Binary alloy on the compressed body-centred tetragonal lattice, with V₁, V₂, W₁ and W₂

The infinite compressed body-centred tetragonal lattice consists of the integer points (x, y, z) with all three coordinates even or all odd, with metric R² = 2x² + 2y² + z². Each site has an occupation n = 0 or 1, and H = Σ V nᵢnⱼ + Σ W nᵢnⱼnₖ, counting each pair once, with couplings labelled by symmetry class. A solute atom has n = 1, and a host atom n = 0. W₁ acts on every image of the triangle (0,0,0), (1,1,1), (0,0,2) (4 per site). W₂ acts on every image of the triangle (0,0,0), (2,0,0), (1,1,1) (8 per site).

class | R² | example | pairs per site
1 | 4 | (0,0,0) to (0,0,2) | 1
2 | 5 | (0,0,0) to (1,1,1) | 4

Bound the least energy per site E₀ at each concentration θ from 0 to 1, for (V₁, V₂, W₁, W₂) = (20, 13, 4, −5), (5, 1, 1, 2), (20, 12, 3, 2), (20, −10, 7, 7) and (3, 2, −2, 2).

With spatial averages θ = ⟨n⟩, P = ⟨nᵢnⱼ⟩ and T = ⟨nᵢnⱼnₖ⟩, the energy per site is E = V₁P₁ + 4V₂P₂ + 4W₁T₁ + 8W₂T₂. An inequality that holds in every state of a small cluster can be averaged over all the cluster's symmetry images. That makes it a linear constraint on these moments in any configuration, periodic or not. Below, a, b, c, … are the values on a cluster's sites, in order, and brackets give the classes of their pairs. Coexisting domains of two structures attain the chord between their points (θ, E). Kanamori's method proves a chord to be E₀ by writing E minus the chord as a sum of nonnegative terms.

For (20, 13, 4, −5), E = 20P₁ + 52P₂ + 16T₁ − 40T₂. A search of periodic cells suggests these structures, with moments (θ, P₁, P₂, T₁, T₂):
I: the pure host; (0, 0, 0, 0, 0); E = 0
II: solute atoms only where z ≡ 0 mod 3 (3-site cell, space group I4/mmm); (1/3, 0, 0, 0, 0); E = 0
III: solute atoms only where z ≡ 0, 1 mod 4 (4-site cell, space group P4/nmm); (1/2, 0, 1/4, 0, 1/4); E = 3
IV: host atoms only where z ≡ 0 mod 3 (3-site cell, space group I4/mmm); (2/3, 1/3, 1/3, 0, 1/3); E = 32/3
V: the pure solute; (1, 1, 1, 1, 1); E = 48

On the triangle a (0,0,0), b (2,0,0), c (1,1,1) [ac, bc in class 2; abc in T₂], ⟨ac(1−b) + bc(1−a)⟩ = 2P₂ − 2T₂, so L₁ = P₂ − T₂ ≥ 0.
Chord I–II is exact, as E = 40L₁ + 20P₁ + 12P₂ + 16T₁ ≥ 0.
On the triangle a (0,0,0), b (1,1,1), c (0,0,2) [ac in class 1; ab, bc in 2; abc in T₁], L₂ = ⟨(1−a)(1−b)(1−c)⟩ = 1 − 3θ + P₁ + 2P₂ − T₁ ≥ 0.
Chord II–III is exact, as E − (18θ − 6) = 40L₁ + 6L₂ + 14P₁ + 22T₁ ≥ 0.
On (0,0,0), (1,1,1), (0,0,2) [ab, bc in class 2; abc in T₁], L₃ = ⟨b(1−a)(1−c)⟩ = θ − 2P₂ + T₁ ≥ 0.
Chord III–IV is exact, as E − (46θ − 20) = 40L₁ + 20L₂ + 14L₃ + 22T₁ ≥ 0.
On (0,0,0), (1,1,1) [in class 2], L₄ = ⟨(1−a)(1−b)⟩ = 1 − 2θ + P₂ ≥ 0.
Chord IV–V is exact, as E − (112θ − 64) = 40L₁ + 20L₂ + 36L₃ + 44L₄ ≥ 0.

The formation energies E − 48θ are −16 (II), −21 (III) and −64/3 (IV). A linear program at fixed θ also bounds E₀, starting from the range that the one-site moment leaves each term alone (Fréchet's inequalities). The table gives its bound at the θ of II, III and IV as larger clusters are admitted, and the worst gap there, relative to the 128/9 by which IV beats a random arrangement with the same θ, which has E = 224/9.

θ | 1/3 | 1/2 | 2/3 | gap
each term alone (Fréchet) | −40/3 | −20 | −8/3 | 162%
plus L on ≤ 3 sites | 0 | 3 | 32/3 | 0

For (5, 1, 1, 2), E = 5P₁ + 4P₂ + 4T₁ + 16T₂. The candidates are:
I: θ = 0, E = 0
II: θ = 1/3, E = 0
VI: solute atoms only where x + y + z ≡ 0, 1 mod 4 (4-site cell, space group I4₁/amd); (1/2, 0, 1/4, 0, 0); E = 1
VII: host atoms only where x + y + z ≡ 0 mod 4 (4-site cell, space group I4/mmm); (3/4, 1/2, 1/2, 1/4, 1/4); E = 19/2
V: θ = 1, E = 29

Chord I–II is exact, as E = 5P₁ + 4P₂ + 4T₁ + 16T₂ ≥ 0.
Chord II–VI is exact, as E − (6θ − 2) = 2L₂ + 3P₁ + 6T₁ + 16T₂ ≥ 0.
On the tetrahedron a (1,1,−1), b (0,0,0), c (2,0,0), d (1,1,1) [ad in 1; ab, ac, bd, cd in 2; abc, bcd in T₂; abd, acd in T₁], ⟨2abcd + a(1−b)(1−c)(1−d) + d(1−a)(1−b)(1−c)⟩ = 2θ − 2P₁ − 4P₂ + 4T₁ + 2T₂, so L₅ = θ − P₁ − 2P₂ + 2T₁ + T₂ ≥ 0.
On the tetrahedron a (0,0,0), b (2,0,0), c (1,−1,1), d (1,1,1), add these lines, whose means follow the arrows:
  −(a + b + c + d) → −4θ
  abc + abd + acd + bcd → 4T₂
Over 2⁴ states the least sum is −2, so L₆ = 1 − 2θ + 2T₂ ≥ 0.
Chord VI–VII is exact, as E − (34θ − 16) = 11L₂ + 3L₃ + 6L₅ + 5L₆ ≥ 0.
On the sites of L₁, L₇ = ⟨c(1−a)(1−b)⟩ = θ − 2P₂ + T₂ ≥ 0.
Chord VII–V is exact, as E − (78θ − 49) = 5L₂ + 9L₃ + 44L₄ + 16L₇ ≥ 0.
The formation energies E − 29θ are −29/3 (II), −27/2 (VI) and −49/4 (VII).

For (20, 12, 3, 2), E = 20P₁ + 48P₂ + 12T₁ + 16T₂. The candidates are:
I: θ = 0, E = 0
II: θ = 1/3, E = 0
VIII: solute atoms only where x ≡ 0 mod 2 (2-site cell, space group P4/mmm); (1/2, 1/2, 0, 0, 0); E = 10
IV: θ = 2/3, E = 28
VII: θ = 3/4, E = 41
V: θ = 1, E = 96

Chord I–II is exact, as E = 20P₁ + 48P₂ + 12T₁ + 16T₂ ≥ 0.
Chord II–VIII is exact, as E − (60θ − 20) = 20L₂ + 8P₂ + 32T₁ + 16T₂ ≥ 0.
Chord VIII–IV is exact, as E − (108θ − 44) = 36L₂ + 8L₄ + 16L₅ + 16T₁ ≥ 0.
Chord IV–VII is exact, as E − (156θ − 76) = 36L₂ + 16L₃ + 40L₄ + 16L₅ ≥ 0.
Chord VII–V is exact, as E − (220θ − 124) = 20L₂ + 32L₃ + 104L₄ + 16L₇ ≥ 0.
The formation energies E − 96θ are −32 (II), −38 (VIII), −36 (IV) and −31 (VII). At θ = 2/3 the linear program's bound, with Fréchet's inequalities always kept, drops from 28 to 79/3 without L₂ and 76/3 without L₅. No other single L matters there.

For (20, −10, 7, 7), E = 20P₁ − 40P₂ + 28T₁ + 56T₂. The candidates are:
I: θ = 0, E = 0
VI: θ = 1/2, E = −10
VII: θ = 3/4, E = 11
V: θ = 1, E = 64

Chord I–VI is exact, as E + 20θ = 20L₃ + 20P₁ + 8T₁ + 56T₂ ≥ 0.
Chord VI–VII is exact, as E − (84θ − 52) = 28L₂ + 40L₃ + 8L₅ + 24L₆ ≥ 0.
Chord VII–V is exact, as E − (212θ − 148) = 20L₂ + 48L₃ + 128L₄ + 56L₇ ≥ 0.
The formation energies E − 64θ are −42 (VI) and −37 (VII).

For (3, 2, −2, 2), E = 3P₁ + 8P₂ − 8T₁ + 16T₂. The candidates are:
I: θ = 0, E = 0
II: θ = 1/3, E = 0
VIII: θ = 1/2, E = 3/2
IX: host atoms only at (0,0,0), with periods (0,0,2), (2,2,0), (2,−2,0) (4-site cell, space group P4/mmm); (3/4, 3/4, 1/2, 1/2, 1/4); E = 25/4
V: θ = 1, E = 19

On the sites of L₃, ⟨ab(1−c) + bc(1−a)⟩ = 2P₂ − 2T₁, so L₈ = P₂ − T₁ ≥ 0.
Chord I–II is exact, as E = 8L₈ + 3P₁ + 16T₂ ≥ 0.
On a (0,0,0), b (2,0,0), c (1,−1,1), d (1,1,1), e (0,0,2), add:
  −(c + d) − 2(a + e) → −6θ
  2ae → 2P₁
  2(ce + de) + ac + ad − (bc + bd) → 4P₂
  −2(ace + ade) → −4T₁
  2bcd + abc + abd → 4T₂
Over 2⁵ states the least sum is −2, so L₉ = 1 − 3θ + P₁ + 2P₂ − 2T₁ + 2T₂ ≥ 0.
Chord II–VIII is exact, as E − (9θ − 3) = 2L₈ + 3L₉ + 10T₂ ≥ 0.
Chord VIII–IX is exact, as E − (19θ − 8) = 5L₆ + 2L₈ + 3L₉ ≥ 0.
Chord IX–V is exact, as E − (51θ − 32) = 3L₂ + 29L₄ + 16L₇ + 5L₈ ≥ 0.
The formation energies E − 19θ are −19/3 (II), −8 (VIII) and −8 (IX).

The searches whose results were kept took 1 s.